A lower bound worked in full for CH₃BH, (3e, 4o)

The model geometry is Cs, with these bond lengths in Å: B–C 1.55; B–H1 1.20; C–H2, C–H3 1.10; C–H4 1.10. Angles: H4–C–B 116°, H2–C–B 109°, H1–B–C 127°. Dihedrals: H2–C–B–H1 57°, H4–C–B–H1 180°. H is the Coulomb Hamiltonian of 3 electrons in the 4 natural orbitals of a ²A′ CASSCF/def2-SVP solution, with 6 inner orbitals (5 a′, 1 a″) kept full.

Orbitals (Cs labels; main atomic weights; outer means beyond the valence shells):
1 (a′): σ(B–H1); H1 1s 50%, B 2p 29%
2 (a′): on B; B 2p 74%, B 2s 20%
3 (a′): σ*(B–H1); H1 1s 48%, B 2p 29%
4 (a″): partly outer

With E_pq = Σ_σ a†_pσ a_qσ, and leaving out the constant energy of the nuclei and inner orbitals, H = Σ h_pq E_pq + ½ Σ (pq|rs)(E_pq E_rs − δ_qr E_ps). The integrals below, rounded to whole millihartrees (mEh), define this finite model, whose lower bounds say nothing about the continuum. Those not related to them by permutation symmetry are zero.
h₁₁ = −1554, h₂₂ = −1042, h₃₃ = −732, h₄₄ = −705, h₁₂ = −5, h₁₃ = −26, h₂₃ = −45
(11|11) = 630, (22|22) = 485, (33|33) = 660, (44|44) = 582, (11|22) = 371, (11|33) = 617, (11|44) = 575, (22|33) = 381, (22|44) = 378, (33|44) = 559
(12|12) = 30, (13|13) = 143, (14|14) = 110, (23|23) = 23, (24|24) = 13, (34|34) = 45
(11|12) = −31, (11|13) = −33, (11|23) = 35, (12|13) = 26, (12|22) = 35, (12|23) = 6, (12|33) = −38, (12|44) = −18, (13|22) = 61, (13|23) = −30, (13|33) = −48, (13|44) = 7, (14|24) = 1, (14|34) = 17, (22|23) = −4, (23|33) = 31, (23|44) = 25, (24|34) = 9

Enclose its lowest doublet energy E by a trial state and a certificate short enough to check.

Energy bounds are rounded outwards (lower ones down, upper ones up), and floors on eigenvalues and the certificate's constant are rounded down. Gaps come from the printed energies.

The determinant Φ with occupations |2100⟩ has E₀ = 2h₁₁ + h₂₂ + (11|11) + 2(11|22) − (12|12) = −2808. These orthogonal functions have its spin:
E₃₁²Φ/2, with coupling to Φ (13|13) = 143, lies −2h₁₁ + 2h₃₃ − (11|11) + (33|33) − 2(11|22) + 2(22|33) + (12|12) − (23|23) = 1701 above it
E₄₁²Φ/2, with coupling to Φ (14|14) = 110, lies −2h₁₁ + 2h₄₄ − (11|11) + (44|44) − 2(11|22) + 2(22|44) + (12|12) − (24|24) = 1681 above it
E₃₁E₃₂Φ, with coupling to Φ (13|23) = −30
E₂₁E₃₁Φ, with coupling to Φ (12|13) = 26
On Φ and these, H − E₀ has the lower triangle [0; 143, 1701; 110, 45, 1681; −30, 51, 0, 1541; 26, −18, 9, −6, 1216]. The coefficients 1, −0.08, −0.06, 0.02, −0.02 give E ≤ −2808 − 20.0416/1.0108 ≤ −2827.82. Full CI, which is numerically exact, gives E ≤ −2827.967, so the correlation energy E₀ − E is 19.967 mEh.

On 3 electrons, H is a sum over pairs of K = (h + h′)/2 + v, where h and h′ act on the pair's two electrons and v is their repulsion. A doublet has on average 1.5 singlet and 1.5 triplet pairs. Each costs at least K's lowest eigenvalue for its spin (the D condition). The normalized pair 11 has 2×(−1554)/2 + 630 = −924.0, and 12 has (−1554 − 1042)/2 + 371 ± 30. Here are K's blocks, as rounded lower triangles, each with a floor on its eigenvalues that was proved by exact elimination.
Singlet 11, 12, 13, 22, 23, 33, 44: [−924.0; −47.4, −897.0; −65.1, 38.5, −383.0; 30.0, 46.0, 8.5, −557.0; 36.8, 54.0, −70.5, −37.5, −483.0; 143.0, −42.4, −86.3, 23.0, 12.0, −72.0; 110.0, 1.4, 24.0, 13.0, 12.7, 45.0, −123.0] ≥ −992.1
Singlet 14, 24, 34: [−444.5; −19.5, −482.5; 11.0, 11.5, −114.5] ≥ −491.4
Triplet 12, 13, 23: [−957.0; −13.5, −669.0; −42.0, −10.5, −529.0] ≥ −961.8
Triplet 14, 24, 34: [−664.5; −21.5, −508.5; −23.0, −6.5, −204.5] ≥ −668.7
So E ≥ −1.5×992.1 − 1.5×961.8 ≥ −2930.9, a gap of 516% of the correlation energy.

Holes give the Q condition. The full shell has the Fock elements F₁₁ = −1554 + 630 + 2×371 − 30 + 2×617 − 143 + 2×575 − 110 = 1919, F₂₂ = −1042 + 485 + 2×371 − 30 + 2×381 − 23 + 2×378 − 13 = 1637, F₃₃ = −732 + 660 + 2×617 − 143 + 2×381 − 23 + 2×559 − 45 = 2831, F₄₄ = −705 + 582 + 2×575 − 110 + 2×378 − 13 + 2×559 − 45 = 2733, F₁₂ = −84, F₁₃ = 6 and F₂₃ = 67, and the energy tr(h + F) = 5087. Its 5 holes have −F for h and the same repulsion, and form 4 singlet and 6 triplet pairs.
Singlet 11, 12, 13, 22, 23, 33, 44: [−329.5; −14.1, −488.0; −48.8, 44.3, −427.5; 30.0, 79.2, 8.5, −333.5; 36.8, 65.5, −47.0, −29.3, −713.0; 143.0, −42.4, −70.0, 23.0, 20.2, −755.5; 110.0, 1.4, 24.0, 13.0, 12.7, 45.0, −784.5] ≥ −828.7
Singlet 14, 24, 34: [−478.0; 4.0, −701.5; 22.5, 17.3, −787.0] ≥ −791.9
Triplet 12, 13, 23: [−548.0; −7.8, −713.5; −53.5, 13.0, −759.0] ≥ −773.8
Triplet 14, 24, 34: [−698.0; 2.0, −727.5; −11.5, −0.8, −877.0] ≥ −877.8
So E ≥ 5087 − 4×828.7 − 6×877.8 = −3494.6, a gap of 3339%.

Subtracting squares first does better. Let γ_pq = ⟨E_pq⟩ and Γ_pq,rs = Σ_στ ⟨a†_pσ a†_qτ a_sτ a_rσ⟩ = Γ_qp,sr = Γ_rs,pq in a real state, so that ⟨H⟩ = Σ h_pq γ_pq + ½ Σ (pr|qs) Γ_pq,rs. ‖B‖² is ⟨B†B⟩ summed over any spin components, P†_pq = a†_p↑a†_q↓ + a†_q↑a†_p↓ (one term if p = q), and σ_pq = a†_p σ a_q with Pauli's matrices.
s₁ = ‖P†₁₁ − 0.32P†₁₂ + 0.1P†₃₃ + 0.06P†₄₄‖² = 1.2184 − 1.1024γ₁₁ − 0.1024γ₂₂ − 0.01γ₃₃ − 0.0036γ₄₄ + 0.64γ₁₂ + 0.5Γ₁₁,₁₁ + 0.1024Γ₁₂,₁₂ + 0.1024Γ₁₂,₂₁ + 0.005Γ₃₃,₃₃ + 0.0018Γ₄₄,₄₄ − 0.64Γ₁₁,₁₂ + 0.1Γ₁₁,₃₃ + 0.06Γ₁₁,₄₄ − 0.064Γ₁₂,₃₃ − 0.0384Γ₁₂,₄₄ + 0.006Γ₃₃,₄₄
s₂ = ‖σ₁₁ + 0.36σ₁₃ − 0.15σ₂₃ − 0.03σ₃₁‖² = 3.0027γ₁₁ + 0.4563γ₃₃ + 2.16γ₁₃ − 3Γ₁₁,₁₁ − 0.261Γ₁₃,₁₃ − 0.1305Γ₁₃,₃₁ − 0.045Γ₂₃,₂₃ − 0.0225Γ₂₃,₃₂ − 1.98Γ₁₁,₁₃ + 0.0648Γ₁₁,₃₃ + 0.3Γ₁₂,₁₃ + 0.6Γ₁₂,₃₁ − 0.027Γ₁₂,₃₃ + 0.216Γ₁₃,₂₃ + 0.108Γ₁₃,₃₂
s₃ = ‖P†₁₁ + 0.08P†₃₃ + 0.07P†₄₄ + 0.04P†₂₃‖² = 1.0145 − γ₁₁ − 0.0016γ₂₂ − 0.008γ₃₃ − 0.0049γ₄₄ − 0.0064γ₂₃ + 0.5Γ₁₁,₁₁ + 0.0016Γ₂₃,₂₃ + 0.0016Γ₂₃,₃₂ + 0.0032Γ₃₃,₃₃ + 0.00245Γ₄₄,₄₄ + 0.08Γ₁₁,₂₃ + 0.08Γ₁₁,₃₃ + 0.07Γ₁₁,₄₄ + 0.0064Γ₂₃,₃₃ + 0.0056Γ₂₃,₄₄ + 0.0056Γ₃₃,₄₄
s₄ = ‖P†₁₁ + 0.73P†₂₂ + 0.08P†₃₃ + 0.07P†₄₄‖² = 1.5442 − γ₁₁ − 0.5329γ₂₂ − 0.0064γ₃₃ − 0.0049γ₄₄ + 0.5Γ₁₁,₁₁ + 0.26645Γ₂₂,₂₂ + 0.0032Γ₃₃,₃₃ + 0.00245Γ₄₄,₄₄ + 0.73Γ₁₁,₂₂ + 0.08Γ₁₁,₃₃ + 0.07Γ₁₁,₄₄ + 0.0584Γ₂₂,₃₃ + 0.0511Γ₂₂,₄₄ + 0.0056Γ₃₃,₄₄
s₅ = ‖σ₄₄ − 0.45σ₃₃‖² = 0.6075γ₃₃ + 3γ₄₄ − 0.6075Γ₃₃,₃₃ + 0.9Γ₃₄,₃₄ + 1.8Γ₃₄,₄₃ − 3Γ₄₄,₄₄
s₆ = ‖σ₁₃ − 0.08σ₃₁ − 0.05σ₂₂ − 0.04σ₂₁‖² = 0.024γ₁₁ + 0.0075γ₂₂ + 3γ₃₃ + 0.012γ₁₂ − 0.0032Γ₁₂,₁₂ − 0.0016Γ₁₂,₂₁ − 2.0128Γ₁₃,₁₃ − 1.0064Γ₁₃,₃₁ − 0.0075Γ₂₂,₂₂ + 0.24Γ₁₁,₂₃ + 0.48Γ₁₁,₃₃ − 0.0128Γ₁₂,₁₃ − 0.012Γ₁₂,₂₂ + 0.184Γ₁₂,₂₃ − 0.0064Γ₁₂,₃₁ + 0.092Γ₁₂,₃₂
s₇ = ‖σ₃₃ + 0.45σ₄₄‖² = 3γ₃₃ + 0.6075γ₄₄ − 3Γ₃₃,₃₃ − 0.9Γ₃₄,₃₄ − 1.8Γ₃₄,₄₃ − 0.6075Γ₄₄,₄₄

In ⟨H⟩ − 199s₁ − 82.3s₂ − 498s₃ − 37s₄ − 103.1s₅ − 46s₆ − 28.1s₇, these coefficients change:
constant: −1.2184×199 − 1.0145×498 − 1.5442×37 ≥ −804.82
γ₁₁: −1554 + 1.1024×199 − 3.0027×82.3 + 498 + 37 − 0.024×46 ≈ −1047.85
γ₂₂: −1042 + 0.1024×199 + 0.0016×498 + 0.5329×37 − 0.0075×46 ≈ −1001.45
γ₃₃: −732 + 0.01×199 − 0.4563×82.3 + 0.008×498 + 0.0064×37 − 0.6075×103.1 − 3×46 − 3×28.1 ≈ −1048.28
γ₄₄: −705 + 0.0036×199 + 0.0049×498 + 0.0049×37 − 3×103.1 − 0.6075×28.1 ≈ −1028.03
γ₁₂: −10 − 0.64×199 − 0.012×46 ≈ −137.91
γ₁₃: −52 − 2.16×82.3 ≈ −229.77
γ₂₃: −90 + 0.0064×498 ≈ −86.81
Γ₁₁,₁₁: 315 − 0.5×199 + 3×82.3 − 0.5×498 − 0.5×37 = 194.9
Γ₁₂,₁₂: 371 − 0.1024×199 + 0.0032×46 ≈ 350.77
Γ₁₂,₂₁: 30 − 0.1024×199 + 0.0016×46 ≈ 9.7
Γ₁₃,₁₃: 617 + 0.261×82.3 + 2.0128×46 ≈ 731.07
Γ₁₃,₃₁: 143 + 0.1305×82.3 + 1.0064×46 ≈ 200.03
Γ₂₂,₂₂: 242.5 − 0.26645×37 + 0.0075×46 ≈ 232.99
Γ₂₃,₂₃: 381 + 0.045×82.3 − 0.0016×498 ≈ 383.91
Γ₂₃,₃₂: 23 + 0.0225×82.3 − 0.0016×498 ≈ 24.05
Γ₃₃,₃₃: 330 − 0.005×199 − 0.0032×498 − 0.0032×37 + 0.6075×103.1 + 3×28.1 ≈ 474.23
Γ₃₄,₃₄: 559 − 0.9×103.1 + 0.9×28.1 = 491.5
Γ₃₄,₄₃: 45 − 1.8×103.1 + 1.8×28.1 = −90
Γ₄₄,₄₄: 291 − 0.0018×199 − 0.00245×498 − 0.00245×37 + 3×103.1 + 0.6075×28.1 ≈ 615.7
Γ₁₁,₁₂: −62 + 0.64×199 = 65.36
Γ₁₁,₁₃: −66 + 1.98×82.3 ≈ 96.95
Γ₁₁,₂₂: 30 − 0.73×37 = 2.99
Γ₁₁,₂₃: 52 − 0.08×498 − 0.24×46 = 1.12
Γ₁₁,₃₃: 143 − 0.1×199 − 0.0648×82.3 − 0.08×498 − 0.08×37 − 0.48×46 ≈ 52.89
Γ₁₁,₄₄: 110 − 0.06×199 − 0.07×498 − 0.07×37 = 60.61
Γ₁₂,₁₃: 70 − 0.3×82.3 + 0.0128×46 ≈ 45.9
Γ₁₂,₂₂: 70 + 0.012×46 ≈ 70.55
Γ₁₂,₂₃: 12 − 0.184×46 ≈ 3.54
Γ₁₂,₃₁: 52 − 0.6×82.3 + 0.0064×46 ≈ 2.91
Γ₁₂,₃₂: 122 − 0.092×46 ≈ 117.77
Γ₁₂,₃₃: −60 + 0.064×199 + 0.027×82.3 ≈ −45.04
Γ₁₂,₄₄: 2 + 0.0384×199 ≈ 9.64
Γ₁₃,₂₃: −76 − 0.216×82.3 ≈ −93.78
Γ₁₃,₃₂: −60 − 0.108×82.3 ≈ −68.89
Γ₂₂,₃₃: 23 − 0.0584×37 ≈ 20.84
Γ₂₂,₄₄: 13 − 0.0511×37 ≈ 11.11
Γ₂₃,₃₃: 62 − 0.0064×498 ≈ 58.81
Γ₂₃,₄₄: 18 − 0.0056×498 ≈ 15.21
Γ₃₃,₄₄: 45 − 0.006×199 − 0.0056×498 − 0.0056×37 = 40.81
Sharing each, unrounded, among its equal moments gives new integrals, and a new K.
Singlet 11, 12, 13, 22, 23, 33, 44: [−658.05; −2.54, −664.19; −12.68, 2.70, −116.96; 2.99, 1.13, 8.49, −535.48; 0.79, 3.21, −115.81, −36.35, −616.90; 52.89, −31.85, −149.12, 20.84, 10.89, −99.82; 60.61, 6.82, 24.04, 11.11, 10.76, 40.81, 203.37] ≥ −666.78
Singlet 14, 24, 34: [−352.94; −51.48, −623.74; −33.44, 12.30, −636.65] ≥ −644.12
Triplet 12, 13, 23: [−683.58; −0.21, −517.03; 0.33, −46.92, −665.01] ≥ −683.60
Triplet 14, 24, 34: [−572.94; −53.48, −649.74; −67.44, −5.70, −456.65] ≥ −683.52
So E ≥ −804.82 − 1.5×666.78 − 1.5×683.60 = −2830.39, a gap of 12%, and with the short trial state −2830.39 ≤ E ≤ −2827.82.

What each square buys, with the weights optimized afresh each time:
square | E ≥ with those up to it | E ≥ with all but it
s₁ | −2912.8 | −2891.5
s₂ | −2856.1 | −2906.9
s₃ | −2840.4 | −2847.0
s₄ | −2835.1 | −2835.9
s₅ | −2832.3 | −2832.3
s₆ | −2831.1 | −2831.6
s₇ | −2830.4 | −2831.1

A semidefinite program over all squares of aa, a†a† and a†a (DQG) certifies −2828.543 (a gap of 2.9%, in 0.06 s). Adding T1 and T2′, the sums of two squares of cubic operators whose three-electron terms cancel, gives −2827.968 (exact but for rounding).